5 fermions (4 up, 1 down) with linear attraction and Coulomb repulsion in 2D

In the 2D continuum (ħ = 1), 5 fermions (4 up, 1 down) have H = Σ pᵢ²/2 + Σ (1/(4rᵢⱼ) + rᵢⱼ), with 10 pairs. Bound the lowest energy E at zero total momentum.

Final and intermediate bounds are rounded outwards (lower ones down, upper ones up), with their coefficients rounded in the safe direction. Gaps come from the printed numbers.

1. Hall and Post's identity. At zero total momentum Σ pᵢ² = Σ (pᵢ − pⱼ)²/5, so H is 2/5 of a sum over pairs of h = −∇² + 5/(8r) + 5r/2. Total spin at least 3/2 makes at least 3·5·3/8 + 15/8 = 15/2 of the 10 pairs triplets on average, and those are odd in r. Odd levels lie higher, so that least number is the worst case.

2. A Coulomb envelope. Positive powers of r are convex in 1/r, so they lie above their tangents, and −∇² − g/r ≥ −g²/(2ℓ + 1)² at angular momentum ℓ.
Touching at r = 0.73, h ≥ −∇² + 3.65 − 0.70725/r ≥ 3.65 − 0.70725²/1 ≥ 3.1497 for even pairs.
Touching at r = 1.3, h ≥ −∇² + 6.5 − 3.6/r ≥ 6.5 − 3.6²/9 = 5.06 for odd pairs.
So E ≥ 3.1497 + 3·5.06 ≥ 18.329.

3. Local energies. If φu > 0 and Q = r(h − ε)(φu)/φ ≥ 0, then h ≥ ε at that angular momentum, by Barta's inequality. The polynomial u is the series solution of Q = 0, cut off and rounded down.
Even pairs are lowest at ℓ = 0.
ε = 3.6, φ = exp(−1.2r): Q = −ru″ − (1 − 2.4r)u′ + (1.825 − 5.04r + 2.5r²)u.
Then u = 1 + 1.8r gives Q ≥ 0.025 + 2.56r − 6.58r² + 4.5r³ ≥ 0, as 6.58² ≤ 4·2.56·4.5.
ε = 4.01, φ = exp(−2r): Q = −ru″ − (1 − 4r)u′ + (2.625 − 8.01r + 2.5r²)u.
Then u = 1 + 2.625r + 2.345r² gives Q ≥ 0.000625r + 6.3893r² − 12.221r³ + 5.8625r⁴ ≥ 0, as 12.221² ≤ 4·6.3893·5.8625.
ε = 4.11, φ = exp(−2.4r): Q = −ru″ − (1 − 4.8r)u′ + (3.025 − 9.87r + 2.5r²)u.
Then u = 1 + 3.02r + 3.44r² + 1.79r³ gives Q ≥ 0.005 + 0.0015r + 0.0126r² + 4.787r³ − 9.068r⁴ + 4.475r⁵ ≥ 0, as 9.068² ≤ 4·4.787·4.475.
Odd pairs are lowest at ℓ = 1.
ε = 5.3, φ = r·exp(−1.6r): Q = −ru″ − (3 − 3.2r)u′ + (5.425 − 7.86r + 2.5r²)u.
Then u = 1 + 1.8r gives Q ≥ 0.025 + 7.66r − 11.7r² + 4.5r³ ≥ 0, as 11.7² ≤ 4·7.66·4.5.
ε = 5.63, φ = r·exp(−2.5r): Q = −ru″ − (3 − 5r)u′ + (8.125 − 11.88r + 2.5r²)u.
Then u = 1 + 2.70r + 2.94r² + 1.58r³ gives Q ≥ 0.025 + 0.0375r + 0.0115r² + 8.360r³ − 11.43r⁴ + 3.95r⁵ ≥ 0, as 11.43² ≤ 4·8.360·3.95.
ε = 5.70, φ = r·exp(−2.9r): Q = −ru″ − (3 − 5.8r)u′ + (9.325 − 14.11r + 2.5r²)u.
Then u = 1 + 3.10r + 4.09r² + 2.95r³ + 1.20r⁴ gives Q ≥ 0.025 + 0.0575r + 0.09225r² + 0.07885r³ + 7.630r⁴ − 9.557r⁵ + 3r⁶ ≥ 0, as 9.557² ≤ 4·7.630·3.
The first polynomials give E ≥ 3.6 + 3·5.3 = 19.5, and the last E ≥ 4.11 + 3·5.70 = 21.21.

4. A trial state. Fill the unit oscillator's orbitals, labelled by right and left circular quanta: (0,0) (1,0) (0,1) (1,1) for spin up; (0,0) for spin down. The pair distribution follows from the form factors ⟨a|e^(ik·r)|b⟩, quoted without e^(−x/2), where x = k²/2. Each mode contributes the Laguerre polynomial Lₙ(y) on the diagonal, and the squared modulus (m!/n!)y^(n−m)[Lₘ^(n−m)(y)]² between m < n quanta, with y = x/2. The squared form factors between different orbitals are x/2 for (0,0)(1,0), (0,0)(0,1); x²/4 for (0,0)(1,1), (1,0)(0,1); x/2 − x²/2 + x³/8 for (1,0)(1,1), (0,1)(1,1).
The diagonal form factors sum to 5 − 2x + x²/4, whose square is 25 − 20x + 13x²/2 − x³ + x⁴/16.
Exchange removes the sum of all squared moduli, 4 + x² + x⁴/16 (spin up) and 1 (spin down).
Halving the rest, Σ⟨e^(ik·rᵢⱼ)⟩ = (10 − 10x + 11x²/4 − x³/2)e^(−x). By Fourier transformation, xʲe^(−x) adds to ⟨rˢ⟩ the Gaussian's value times (−s/2)(1 − s/2)…(j − 1 − s/2).
In Σ⟨1/rᵢⱼ⟩ the powers of x count as 1, 1/2, 3/4, 15/8 times √(π/2), which gives (10 − 5 + 33/16 − 15/16)·√(π/2) ≤ 7.6766.
In Σ⟨rᵢⱼ⟩ the powers of x count as 1, −1/2, −1/4, −3/8 times √(π/2), which gives (10 + 5 − 11/16 + 3/16)·√(π/2) ≤ 18.174.
No particle can lose a quantum, so the centre of mass is in its ground state, and the relative motion has the oscillator energy 4 + 4 = 8, half of it kinetic.

5. The upper bound. Stretching that state by t gives ⟨H⟩ ≤ 4/t² + 1.9192/t + 18.174t. At t = 0.81, E ≤ 23.187.

Result: 21.21 ≤ E ≤ 23.187. Relative to the trial state's kinetic energy, 4/0.81² ≈ 6.10, the gaps are 79.6% (Coulomb envelope), 60.4% (first polynomial) and 32.4% (last polynomial). The pair's numerical solution, which guided each ε, would give 21.668 (uncertified).

Second case. 5 fermions (4 up, 1 down) have H = Σ pᵢ²/2 + Σ (1/(2rᵢⱼ) + rᵢⱼ), with 10 pairs.

1. Hall and Post's identity. At zero total momentum Σ pᵢ² = Σ (pᵢ − pⱼ)²/5, so H is 2/5 of a sum over pairs of h = −∇² + 5/(4r) + 5r/2. Total spin at least 3/2 makes at least 3·5·3/8 + 15/8 = 15/2 of the 10 pairs triplets on average, and those are odd in r.

2. A Coulomb envelope.
Touching at r = 0.86, h ≥ −∇² + 4.3 − 0.599/r ≥ 4.3 − 0.599²/1 ≥ 3.9411 for even pairs.
Touching at r = 1.35, h ≥ −∇² + 6.75 − 3.30625/r ≥ 6.75 − 3.30625²/9 ≥ 5.5354 for odd pairs.
So E ≥ 3.9411 + 3·5.5354 ≥ 20.547.

3. Local energies.
Even pairs are lowest at ℓ = 0.
ε = 4.5, φ = exp(−1.2r): Q = −ru″ − (1 − 2.4r)u′ + (2.45 − 5.94r + 2.5r²)u.
Then u = 1 + 2.45r gives Q ≥ 5.942r − 12.06r² + 6.125r³ ≥ 0, as 12.06² ≤ 4·5.942·6.125.
ε = 4.7, φ = exp(−1.7r): Q = −ru″ − (1 − 3.4r)u′ + (2.95 − 7.59r + 2.5r²)u.
Then u = 1 + 2.9r + 2.7r² gives Q ≥ 0.05 + 0.025r + 6.81r² − 13.3r³ + 6.75r⁴ ≥ 0, as 13.3² ≤ 4·6.81·6.75.
ε = 4.90, φ = exp(−2.2r): Q = −ru″ − (1 − 4.4r)u′ + (3.45 − 9.74r + 2.5r²)u.
Then u = 1 + 3.45r + 4.33r² + 2.43r³ gives Q ≥ 0.0225r + 0.0695r² + 6.910r³ − 12.85r⁴ + 6.075r⁵ ≥ 0, as 12.85² ≤ 4·6.910·6.075.
Odd pairs are lowest at ℓ = 1.
ε = 5.8, φ = r·exp(−1.6r): Q = −ru″ − (3 − 3.2r)u′ + (6.05 − 8.36r + 2.5r²)u.
Then u = 1 + 2.01r gives Q ≥ 0.02 + 10.23r − 14.31r² + 5.025r³ ≥ 0, as 14.31² ≤ 4·10.23·5.025.
ε = 6.11, φ = r·exp(−2.4r): Q = −ru″ − (3 − 4.8r)u′ + (8.45 − 11.87r + 2.5r²)u.
Then u = 1 + 2.816r + 3.180r² + 1.764r³ gives Q ≥ 0.002 + 0.002r + 0.01308r² + 9.6008r³ − 12.989r⁴ + 4.41r⁵ ≥ 0, as 12.989² ≤ 4·9.6008·4.41.
ε = 6.19, φ = r·exp(−2.8r): Q = −ru″ − (3 − 5.6r)u′ + (9.65 − 14.03r + 2.5r²)u.
Then u = 1 + 3.216r + 4.376r² + 3.241r³ + 1.348r⁴ gives Q ≥ 0.002 + 0.006r + 0.00412r² + 0.01717r³ + 8.6721r⁴ − 10.810r⁵ + 3.37r⁶ ≥ 0, as 10.810² ≤ 4·8.6721·3.37.
The first polynomials give E ≥ 4.5 + 3·5.8 = 21.9, and the last E ≥ 4.90 + 3·6.19 = 23.47.

4. A trial state. As in the last case.

5. The upper bound. Stretching that state by t gives ⟨H⟩ ≤ 4/t² + 3.8383/t + 18.174t. At t = 0.85, E ≤ 25.500.

Result: 23.47 ≤ E ≤ 25.500. Relative to the trial state's kinetic energy, 4/0.85² ≈ 5.54, the gaps are 89.4% (Coulomb envelope), 65.0% (first polynomial) and 36.6% (last polynomial). The pair's numerical solution would give 23.969 (uncertified).